A particle in a polyomino of 14 squares with one partition

· · · A ·
B C D E ·
F G H I J
K L M N ·

A to N are unit squares. A wall of zero thickness stands between D and H. Bound the lowest eigenvalue λ of the continuum −∇² in the lettered region, with ψ = 0 on its walls. How much does λ rise when one square is removed?

Bounds, including those on each rise, are rounded outwards (lower ones down, upper ones up). Gaps and rises come from the printed bounds.

Enlarging the region lowers λ, so the enclosing 5×4 box gives λ ≥ π²(1/25 + 1/16) ≥ 1.011. Rounding it into a disc of the same area 14 also lowers it (Faber–Krahn), so λ ≥ 2.4048²π/14 ≥ 1.297. Along a wall-to-wall chord of length ℓ, the kinetic energy is at least π²/ℓ² per unit probability. Summed over the axis-parallel chords through a point, 1/ℓ² is 1/25 + 1/16 = 41/400 in I; 1/16 + 1/16 = 1/8 in E and N; 1/25 + 1/9 = 34/225 in F and G; 1/16 + 1/9 = 25/144 in B, C, K and L; 1/25 + 1/4 = 29/100 in H; 1/16 + 1/4 = 5/16 in M; and no less in A, D and J. So λ ≥ 41π²/400 ≥ 1.011.

The inscribed 4×2 rectangle FGHIKLMN gives λ ≤ 5π²/16 ≤ 3.085. A better trial state mixes the normalized ground states of two rectangles, each extended by zero: u₁ on FGHIKLMN (4×2, level 3.085) and u₂ on BCFGKL (2×3, level 3.565). Where they overlap, (∫uᵢuⱼ, ∫∇uᵢ·∇uⱼ) is (0.486, 0.834) for u₁u₂. These are rounded to the safe side, and ψ = 5u₁ + 3u₂ has ∫ψ² ≥ 48.58 and ∫|∇ψ|² ≤ 134.23, so λ ≤ 2.764.

Hersch's method gives each shared edge its own number p, and adds p∫ψ² over that edge to the energy on one side and −p∫ψ² on the other, which changes nothing in total. Each square then separates into intervals with these Robin coefficients at their ends (∞ at walls), and λ is at least the lowest square's level. The table gives each interval's two coefficients and its ground state, with rounded constants and coordinates measured within the square, and adds up the exact levels, each rounded down.

square | x ends: ground state | y ends: ground state | level ≥
A | (∞, ∞): sin(πx) | (−2.77, ∞): sinh(2.75(1−y)) | 9.869 − 7.548 = 2.321
B | (∞, −0.52): sin(1.14x) | (−0.64, ∞): sin(1.00(1−y)) | 1.309 + 1.005 = 2.314
C | (0.52, 2.61): sin(1.42(1−x) + 0.50) | (−0.91, ∞): sin(0.515(1−y)) | 2.023 + 0.265 = 2.288
D | (−2.61, −2): cosh(2.75(1−x) − 0.92) | (∞, ∞): sin(πy) | −7.558 + 9.869 = 2.311
E | (2, ∞): sin(2.29(1−x)) | (−1.74, 2.77): sinh(1.71(1−y) + 0.72) | 5.239 − 2.937 = 2.302
F | (∞, −0.56): sin(1.10x) | (0.55, 0.64): cos(1.04y − 0.49) | 1.209 + 1.079 = 2.288
G | (0.56, 0.72): cos(1.07x − 0.48) | (0.4, 0.91): cos(1.07y − 0.36) | 1.150 + 1.135 = 2.285
H | (−0.72, 0.34): cosh(0.843(1−x) + 0.43) | (0.28, ∞): sin(1.73(1−y)) | −0.711 + 2.996 = 2.285
I | (−0.34, 2.77): sin(0.895(1−x) + 0.31) | (0.33, 1.74): cos(1.22y − 0.26) | 0.801 + 1.493 = 2.294
J | (−2.77, ∞): sinh(2.75(1−x)) | (∞, ∞): sin(πy) | −7.548 + 9.869 = 2.321
K | (∞, −0.62): sin(1.03x) | (∞, −0.55): sin(1.11y) | 1.057 + 1.234 = 2.291
L | (0.62, 0.16): cos(0.831x − 0.64) | (∞, −0.4): sin(1.26y) | 0.690 + 1.598 = 2.288
M | (−0.16, 0.81): cos(0.652x + 0.24) | (∞, −0.28): sin(1.37y) | 0.425 + 1.874 = 2.299
N | (−0.81, ∞): sin(0.741(1−x)) | (∞, −0.33): sin(1.33y) | 0.548 + 1.761 = 2.309

Hence λ ≥ 2.285, set by G and H. Subdividing tightens this. Each row below uses the optimal p on its grid for the lower bound, and Rayleigh–Ritz with piecewise biquadratic functions for the upper one. Graded parts grow as 1:3:5:… from both ends.

parts per side | numbers p | functions | lower | upper | gap/upper | time
1 | 18 | 36 | 2.290 | 2.509 | 8.7% | 6 ms
2 equal | 92 | 184 | 2.346 | 2.476 | 5.3% | 10 ms
4 equal | 408 | 816 | 2.392 | 2.462 | 2.8% | 30 ms
8 equal | 1712 | 3424 | 2.419 | 2.455 | 1.5% | 0.1 s
8 graded | 1712 | 3424 | 2.433 | 2.450 | 0.69% | 0.3 s
16 graded | 7008 | 14016 | 2.4431 | 2.4481 | 0.20% | 0.8 s

The certificate's 2.285 closes 86% of the gap between Faber–Krahn's 1.297 and the upper bound 2.4481.

Removing a square can only raise λ. The same method encloses the new level, here for seven of the squares, favouring the well-occupied ones, beside the (uncertified) probability that each held before. Rises are measured from [2.4431, 2.4481].

removed | probability | lower | upper | rise
B | 3.2% | 2.784 | 2.794 | 13% to 15%
C | 5.7% | 2.950 | 2.955 | 20% to 21%
F | 12% | 3.197 | 3.209 | 30% to 32%
G | 31% | 4.097 | 4.117 | 67% to 69%
H | 12% | 3.404 | 3.408 | 39% to 40%
L | 15% | 3.952 | 3.976 | 61% to 63%
N | 2.0% | 2.612 | 2.621 | 6.6% to 7.3%